The best order of 4 unequal ions in a quartic well

4 classical particles move on the x axis: 2 of kind A (charge q = 4, trap energy x⁴), 1 of kind B (charge q = 6, trap energy 1.5x⁴) and 1 of kind C (charge q = 9, trap energy 2.25x⁴). A pair at distance r adds qq′/r. Find the order in the ground state, and enclose its energy E₀.

Bounds, including the cost of other orders, are rounded outwards (lower ones down, upper ones up), and the closest rival's energy down and its slack up. Percentages come from the printed bounds.

In a fixed order each pair energy is convex in x′ − x, so it lies above its tangent at trial positions, a constant force qq′/r². The particles then decouple. With G the net force on one from the others, minimizing qx⁴/4 − Gx gives E ≥ E_trial − Σ [qx⁴/4 − Gx + ¾(G⁴/q)^(1/3)] for that whole order. Take BAAC at −1.76, −0.71, 0.28, 1.56. For each later particle, a row gives the distance, the pair energy and the force on that particle.
B₁ | 1.05, 22.8571, 21.769 | 2.04, 11.7647, 5.767 | 3.32, 16.2651, 4.899
A₂ | 0.99, 16.1616, 16.325 | 2.27, 15.859, 6.986
A₃ | 1.28, 28.125, 21.973
particle | G | qx³ | slack
B₁ | −32.435 | −32.711 | 0.00068
A₂ | −1.542 | −1.432 | 0.00099
A₃ | 0.119 | 0.088 | 0.00048
C₄ | 33.858 | 34.168 | 0.00073
The rows' pair energies sum to 50.8869 + 32.0206 + 28.125, and the trap adds 27.9784. The minimum for BAAC is therefore in [139.0080, 139.0110].

trial for BAAC | lower | upper | gap/E₀
equal spacing 1.1 from −1.85, matched to the equilibrium | 121 | 141 | 14%
equilibrium rounded to 0.1 | 138.68 | 139.22 | 0.39%
equilibrium rounded to 0.01 | 139.0080 | 139.0110 | 0.0022%
equilibrium rounded to 0.001 | 139.00988 | 139.01011 | 0.00017%

The closest rival, ABAC, taken at −1.93, −0.9, 0.25, 1.55, has the unbalanced forces −0.205, −0.147, 0.15, −0.244, so it can't go below its energy less its slack, 139.437 − 0.013 = 139.424. Certifying all 6 orders (up to reflection) at their equilibria, in interval arithmetic, took under 0.01 s.
rank | order | spacings | E, at least
1 | BAAC | 1.05, 0.99, 1.28 | 139.01010
2 | ABAC | 1.03, 1.15, 1.30 | 139.436
3 | AABC | 0.89, 1.12, 1.47 | 140.35
4 | ACAB | 1.21, 1.37, 1.08 | 141.14
5 | ABCA | 1.06, 1.56, 1.22 | 141.84
6 | AACB | 0.91, 1.34, 1.42 | 142.43
The first equilibrium's energy is at most 139.01011. So 139.01010 ≤ E₀ ≤ 139.01011, and the ground state is BAAC. Any inequivalent order costs at least 0.42 more, about 0.30% of E₀.